Finite-size gap criteria for a 5-state chain with a matrix-product ground state

On an infinite chain with the states |0⟩, |1⟩, |2⟩, |3⟩, |4⟩, Ω has amplitudes ⋯A(s₁)A(s₂)⋯, where
A(0) = [[0,0,1], [−1,0,0], [1,0,0]]
A(1) = [[1,0,0], [0,1,−1], [0,0,0]]
A(2) = [[0,1,1], [−1,0,0], [1,0,0]]
A(3) = [[1,0,0], [0,1,−1], [0,−1,1]]
A(4) = [[0,0,0], [0,1,1], [0,0,0]]
In H = Σhᵢ, each h projects 2 adjacent sites on the kernel of their density matrix in Ω. Bound the bulk gap Δ.

All bounds are rounded outwards (lower ones down, upper ones up). The percentage width comes from the printed bounds, as does the percentage after “at least”, which is rounded down.

The entries of A(s₁)A(s₂) give the 2-site states that occur in Ω:
(1,1): |00⟩ + |02⟩ + |11⟩ + |13⟩ + |31⟩ + |33⟩
(1,2): −|03⟩ + |12⟩ + |21⟩ + |24⟩ + |32⟩
(1,3): |03⟩ + |10⟩ + |12⟩ − |21⟩ + |24⟩ + |30⟩ + |32⟩
(2,1): −|01⟩ − |03⟩ − 2|10⟩ − 2|12⟩ − |21⟩ − |23⟩ − 2|30⟩ − 2|32⟩
(2,2): −|02⟩ + |11⟩ + 2|13⟩ + |14⟩ − |22⟩ + |31⟩ + 2|33⟩ + |34⟩ + |41⟩ + |44⟩
(2,3): −|00⟩ − |02⟩ − |11⟩ − 2|13⟩ + |14⟩ − |20⟩ − |22⟩ − |31⟩ − 2|33⟩ + |34⟩ − |41⟩ + |44⟩
(3,1): |01⟩ + |03⟩ + |21⟩ + |23⟩ + 2|30⟩ + 2|32⟩
(3,2): |02⟩ + |22⟩ − |31⟩ − 2|33⟩ − |34⟩
(3,3): |00⟩ + |02⟩ + |20⟩ + |22⟩ + |31⟩ + 2|33⟩ − |34⟩
They span 9 of 25 dimensions. Products of length 2 span all 3×3 matrices and 3 sites have exactly 9 zero-energy states. So on any longer stretch those differ only by their end indices, and Ω is the infinite chain's only one. The range of h is the orthogonal complement, spanned by these orthogonal vectors (squared norms in brackets):
φ₁ = |04⟩ (1); φ₂ = |40⟩ (1); φ₃ = |42⟩ (1); φ₄ = |43⟩ (1)
φ₅ = |22⟩ + |34⟩ (2); φ₆ = |11⟩ − |13⟩ + |41⟩ (3); φ₇ = |00⟩ − |11⟩ − |20⟩ + |41⟩ (4); φ₈ = |00⟩ − |02⟩ + |20⟩ + |31⟩ − |33⟩ (5); φ₉ = |00⟩ + 2|02⟩ − |11⟩ + 3|20⟩ − 2|22⟩ − 2|31⟩ + 2|34⟩ + |41⟩ (28); φ₁₀ = 36|00⟩ − 26|02⟩ + 20|11⟩ − 4|20⟩ + 5|22⟩ − 44|31⟩ + 14|33⟩ − 5|34⟩ − 20|41⟩ (4970)
φ₁₁ = |01⟩ − |23⟩ (2); φ₁₂ = |01⟩ − |03⟩ − |21⟩ + |23⟩ (4); φ₁₃ = |10⟩ − |12⟩ − |30⟩ + |32⟩ (4); φ₁₄ = |03⟩ − 2|10⟩ + 2|12⟩ − |21⟩ − 2|24⟩ − 2|30⟩ + 2|32⟩ (22); φ₁₅ = 22|01⟩ + 30|03⟩ − 5|10⟩ + 5|12⟩ + 14|21⟩ + 22|23⟩ + 28|24⟩ − 27|30⟩ − 17|32⟩ (3916)
φ₁₆ = |14⟩ − |44⟩ (2)

H² is H plus anticommutators, and only those of overlapping terms can be negative. Projectors obey {h₁,h₂} ≥ −c(h₁ + h₂), where c² is the largest eigenvalue x < 1 of h₁h₂. Its distinct blocks with such an x above 0:
On the 56 states connected to |000⟩ h₁ and h₂ have ranks 36 and 34; x = 0.809
On the 59 states connected to |001⟩ h₁ and h₂ have ranks 37 and 36; x = 0.789
So c ≤ 0.9: H² ≥ (1 − 2c)H has coefficient −4/5 and fails.

Finite-size criteria. Let εₘ be the least nonzero level of m consecutive terms. Here ε₃ ≥ 0.0849, so for weights wⱼ the translates of (Σwⱼhⱼ)² sum to at least ε₃(Σwⱼ)²H/3, by Cauchy–Schwarz. That sum counts the products of terms n apart with weight qₙ = Σwⱼwⱼ₊ₙ. Compared with q₁H², it lacks only products of commuting terms, which are ≥ 0, and h² = h bounds its excess.
Knabe's flat weights: w = (1, 1, 1), q = (3, 2, 1), so 2H² + H ≥ (3²/3)·0.0849H, which is empty unless ε₃ > 1/3.
Gosset and Mozgunov's j(m + 1 − j): w = (3, 4, 3), q = (34, 24, 9), so 24H² + 10H ≥ (10²/3)·0.0849H, which is empty unless ε₃ > 3/10.

The transfer map E(X) = ΣA(s)XA(s)ᵀ is [[2,1,1,1,2], [2,3,−1,−1,3], [−2,−1,1,1,−1], [−2,−1,1,1,−1], [2,1,−1,−1,1]] on X₁₁,X₂₂,X₂₃,X₃₂,X₃₃ and [[2,−2,−1,−2], [−1,1,1,2], [−1,−2,2,−2], [1,2,−1,1]] on X₁₂,X₁₃,X₂₁,X₃₁. From (x + 1)x²(x − 1)(x − 3)²(x − 6)(x² − 2x + 2) = 0 its top eigenvalue is λ = 6, with left eigenvector L = [[12,0,0], [0,9,−2], [0,−2,11]] and right R = [[1,0,0], [0,4,−2], [0,−2,2]]. The next in modulus is 3, so the correlation length is 1.44.

Upper bound. Superpose, with phases zˣ = e^(ikx), the states in which site x has B in place of A, where B(0) = 2e₂₂ − 2e₃₂, B(1) = −2e₁₃ + 2e₃₁, B(2) = 2e₁₁, B(3) = −3e₁₂, B(4) = e₁₂ in matrix units eᵢⱼ. A term of H feels only the copies with B under it, and each φ with N ≠ 0 contributes:
φ | N = ⟨φ|BA + zAB⟩ | tr(N†LNR)/‖φ‖²
φ₁ | (2−z)e₂₂ + 2e₂₃ + (−2+z)e₃₂ − 2e₃₃ | 288 − 192 cos k
φ₂ | −e₁₁ | 12
φ₃ | −e₁₁ | 12
φ₄ | e₁₂ − e₁₃ | 120
φ₅ | (−1+z)e₁₂ − e₁₃ − 2ze₂₁ + 2ze₃₁ | 84 − 24 cos k
φ₆ | (−1+3z)e₁₂ + (1−2z)e₁₃ | 312 − 208 cos k
φ₇ | (1−2z)e₁₂ + (−3+2z)e₁₃ + (−2+4z)e₂₁ | 267 − 252 cos k
φ₈ | ze₁₂ + (2−2z)e₁₃ | 336/5 − (288/5) cos k
φ₉ | −3e₁₂ + (−11+6z)e₁₃ + (−6+8z)e₂₁ + (4−4z)e₃₁ | 1023/7 − (936/7) cos k
φ₁₀ | (95−119z)e₁₂ + (−53+48z)e₁₃ + (−20+50z)e₂₁ + (60−130z)e₃₁ | 409.2 − 390.5 cos k
φ₁₁ | (−2+2z)e₁₁ + (2−3z)e₂₂ + (−2+2z)e₂₃ + (−2+3z)e₃₂ + (2−2z)e₃₃ | 1344 − 1296 cos k
φ₁₃ | (−2+4z)e₃₂ | 220 − 176 cos k
φ₁₄ | (−2+6z)e₁₁ + (2−11z)e₂₂ + (−2−2z)e₂₃ + (2+3z)e₃₂ + (2+2z)e₃₃ | 2544/11 − (1008/11) cos k
φ₁₅ | (−60+48z)e₁₁ + 104e₂₂ + (−104+72z)e₂₃ + (−94−20z)e₃₂ + (104−72z)e₃₃ | 689.6 − 296.9 cos k
φ₁₆ | (−1+z)e₁₂ − e₁₃ | 36 − 24 cos k
The sum 4238 − 3142 cos k, over λ²tr(LR) = 2808, is the energy per site: 0.3903 at k = 0. Copies 0,1,2,3 sites apart overlap by 263/117, 56/351, 205/702, 0.159, and the Fourier sum of all overlaps is the squared norm per site, 5203/1365. So Δ ≤ 0.103. The single mode Σₓe^(ikx)(Oₓ − ⟨O⟩)Ω with O = |3⟩⟨0| and k = 0 gives 0.222. Optimizing B on 1, 2, 3 sites (36, 180, 900 parameters, 8 s) gives Δ ≤ 0.0726, 0.0653, 0.0645 at k = 0.

The lower bounds from each length follow, but no length makes a finite-size criterion positive. A semidefinite program also finds a γ for which H² − γH splits into positive m-term pieces and positive distant products, so Δ ≥ γ.
m | largest matrix | εₘ ≥ | unknowns in the program | γ | seconds
2 | 59 | 0.1004 | 41 | fails (≈ −0.34) | 0.1
3 | 310 | 0.0849 | 2876 | 0.0393 | 15

So 0.0393 ≤ Δ ≤ 0.0645, a width of 39% of the upper bound. The level ε₃ exceeds Δ by at least 31%.